Choosing moments to bound the energy of a C₁₄H₁₄ hydrocarbon with one hexagon in the Hubbard model

The molecule is C₁₄H₁₄, with the SMILES C=CC=Cc1ccc(C=C)cc1C=C. Its 14 carbons, numbered in that order, have one π orbital each, and the 14 bonds are 1–2–…–10, 11–12–13–14, 5–12 and 8–11. The Hamiltonian is H = −t Σ hᵢⱼ + U Σ nᵢ↑nᵢ↓, where hᵢⱼ = Σσ (c†ᵢσ cⱼσ + h.c.) hops along a bond. Here t = 1 and U = 1, so energies are in units of t.

E₀ is the lowest energy of this finite lattice model with 14 π electrons. Which of nine families of constraints raise a lower bound on it most cheaply?

Bounds are rounded outwards (lower ones down, upper ones up). Unless stated otherwise, gaps and percentages come from the printed numbers.

The Hückel levels are ±2.309, ±1.782, ±1.560, ±1.289, ±0.852, ±0.719 and ±0.395, so 14 free electrons close a shell below a gap of 0.790, at a total of −17.81. With the interaction, the best determinant found gives E₀ ≤ −14.3110, and a matrix-product state of bond dimension 200 gives E₀ ≤ −14.5908. Their difference, 0.2798, serves as the correlation energy.

A ground state makes the matrix ⟨A†B⟩ positive semidefinite for A, B in any list of operators, and has ⟨A†(Σnᵢ − 14)⟩ = 0, so the least ⟨H⟩ under these conditions is a lower bound. The first list has 1, cᵢσ, nᵢ, nᵢ↑nᵢ↓, cᵢ↑cᵢ↓, the spins Sᵢ and their adjoints. Averaging over spin rotations and particle–hole conjugation leaves 427 unknown moments, and the bound is −17.8111, which up to rounding is no better than dropping the interaction. No state has the optimal moments found. They make atom 2 empty, single and double with probabilities p₀ = 0.000, p₁ = 1.000 and p₂ = 0.000, for which Cauchy–Schwarz limits √(⟨h₁₂⟩² + ⟨h₂₃⟩²) to √(8p₁)(√p₀ + √p₂) = 0.00, yet they have √(1.741² + 0.967²) = 1.99.

At atom 5 the equations of motion are
  [c₅↑, H] = −c₄↑ − c₆↑ − c₁₂↑ + n₅↓c₅↑,
  [n₅↓c₅↑, H] = n₅↓c₅↑ − (n₅↓c₄↑ − S⁻₅c₄↓ + c†₄↓c₅↑c₅↓) − (n₅↓c₆↑ − S⁻₅c₆↓ + c†₆↓c₅↑c₅↓) − (n₅↓c₁₂↑ − S⁻₅c₁₂↓ + c†₁₂↓c₅↑c₅↓).
They suggest some of these nine candidates, each taken together with adjoints, spin-rotated images and i ↔ j:
- Hubbard operators: nᵢ↓cᵢ↑ on the 14 atoms
- singlet pairs: cᵢ↑cⱼ↓ − cᵢ↓cⱼ↑ on the 14 bonds
- triplet pairs: cᵢ↑cⱼ↑ on the 14 bonds
- spin-dressed electrons: Sᶻᵢcⱼ↑ + S⁻ᵢcⱼ↓ on the 14 bonds
- pair-dressed holes: c†ⱼ↓cᵢ↑cᵢ↓ on the 14 bonds
- assisted hops: Σσ (nᵢ,−σ − ½)c†ᵢσ cⱼσ on the 14 bonds
- distant spin dressings: Sᶻᵢcₖ↑ + S⁻ᵢcₖ↓ on the 17 pairs i, k two bonds apart
- two-site density matrices: ρ ⪰ 0 on the 14 bonds
- stationarity conditions: ⟨[H, A†B]⟩ = 0, true of any eigenstate, for A and B of the form cᵢ↑ or nᵢ↓cᵢ↑

Each round tries every candidate left. The table gives the share of the remaining gap that it closes, and in brackets the moments that it adds. Of those that close at least 2% and a third of the round's largest share, the best per added moment is kept. A row ends when its family is kept, and too large means over 3500 moments. We stop after six rounds. Figures for sets whose bounds aren't printed use unrounded values.

candidate | round 1 | round 2 | round 3 | round 4 | round 5 | round 6
Hubbard operators | 95% (133) | 91% (119)
singlet pairs | 44% (91) | 21% (91) | 0% (91) | 0% (91) | 0% (91) | 9% (74)
triplet pairs | 0% (91) | 0% (91) | 0% (91) | 0% (91) | 0% (91) | 1% (74)
spin-dressed electrons | 0% (347) | 53% (333) | 55% (501)
pair-dressed holes | 55% (316) | 28% (316) | 15% (484) | 17% (814) | 11% (1138)
assisted hops | 44% (1044) | 24% (1030) | 0% (1030) | 0% (1030) | 0% (1030) | too large
distant spin dressings | 0% (459) | 10% (459) | 35% (663) | 43% (1071)
two-site density matrices | 38% (14)
stationarity conditions | 0% (182) | 0% (182) | 0% (129) | 2% (129) | 3% (129) | 14% (112)

round | added | moments | largest block | seconds for the kept set | E₀ ≥ | gap/correlation energy
1 | two-site density matrices | 441 | 15 | 0.5 | −16.5778 | 710%
2 | Hubbard operators | 560 | 28 | 0.5 | −14.7621 | 61%
3 | spin-dressed electrons | 1061 | 56 | 1.5 | −14.6683 | 28%
4 | distant spin dressings | 2132 | 90 | 7.0 | −14.6350 | 16%
5 | pair-dressed holes | 3270 | 118 | 18 | −14.6300 | 14%
6 | stationarity conditions | 3382 | 118 | 23 | −14.6247 | 12%

The spin-dressed electrons work together with the two-site density matrices: they raise the bound by under 0.001 in round 1, but by 1.058 in round 2. Once the Hubbard operators are in, the gain from spin-dressed electrons falls from 1.058 to 0.0938. Leaving one family out of the final set multiplies its gap by 1.03 (two-site density matrices), 15 (Hubbard operators), 2.9 (spin-dressed electrons), 1.67 (distant spin dressings), 1.27 (pair-dressed holes) and 1.16 (stationarity conditions).

Here are some uncertified moments of the optima found, beside the trial state's. Spin correlations are left out where the energy needn't fix them yet.

moment | round 1 | round 2 | round 6 | trial state
⟨n₁↑n₁↓⟩ | 0.092 | 0.162 | 0.186 | 0.192
⟨n₂↑n₂↓⟩ | 0.092 | 0.198 | 0.206 | 0.209
⟨n₃↑n₃↓⟩ | 0.067 | 0.182 | 0.203 | 0.211
⟨n₄↑n₄↓⟩ | 0.067 | 0.183 | 0.201 | 0.209
⟨n₅↑n₅↓⟩ | 0.048 | 0.199 | 0.216 | 0.224
⟨n₆↑n₆↓⟩ | 0.066 | 0.192 | 0.207 | 0.216
⟨n₇↑n₇↓⟩ | 0.066 | 0.192 | 0.207 | 0.216
⟨h₁₂⟩ | 1.551 | 1.658 | 1.692 | 1.705
⟨h₂₃⟩ | 1.237 | 0.999 | 0.954 | 0.945
⟨h₃₄⟩ | 1.363 | 1.478 | 1.535 | 1.555
⟨h₄₅⟩ | 1.083 | 0.958 | 0.915 | 0.902
⟨h₅₆⟩ | 1.157 | 1.149 | 1.169 | 1.179
⟨h₅,₁₂⟩ | 1.001 | 1.030 | 1.063 | 1.074
⟨h₆₇⟩ | 1.355 | 1.374 | 1.368 | 1.367
⟨S₁·S₂⟩ | – | – | −0.356 | −0.356
⟨S₂·S₃⟩ | – | – | −0.114 | −0.104
⟨S₃·S₄⟩ | – | – | −0.295 | −0.290
⟨S₄·S₅⟩ | – | – | −0.103 | −0.091
⟨S₅·S₆⟩ | – | – | −0.164 | −0.158
⟨S₅·S₁₂⟩ | – | – | −0.133 | −0.130

With the multipliers checked in interval arithmetic, the families kept give −14.6247 ≤ E₀ ≤ −14.5908. For other values of U, here is the bracket with the first list and Hubbard operators, and the share of it that one more family closes.

U | 2 | 4 | 8 | 16
E₀ ≤ | −11.915 | −8.150 | −4.625 | −2.405
E₀ ≥ | −12.470 | −9.329 | −5.974 | −3.334
singlet pairs | 0% | 0% | 0% | 0%
triplet pairs | 0% | 0% | 0% | 0%
spin-dressed electrons | 55% | 53% | 54% | 57%
pair-dressed holes | 10% | 7% | 5% | 2%
assisted hops | 0% | 0% | 0% | 0%
distant spin dressings | 31% | 26% | 19% | 10%
two-site density matrices | 0% | 0% | 0% | 0%
stationarity conditions | 0% | 0% | 0% | 0%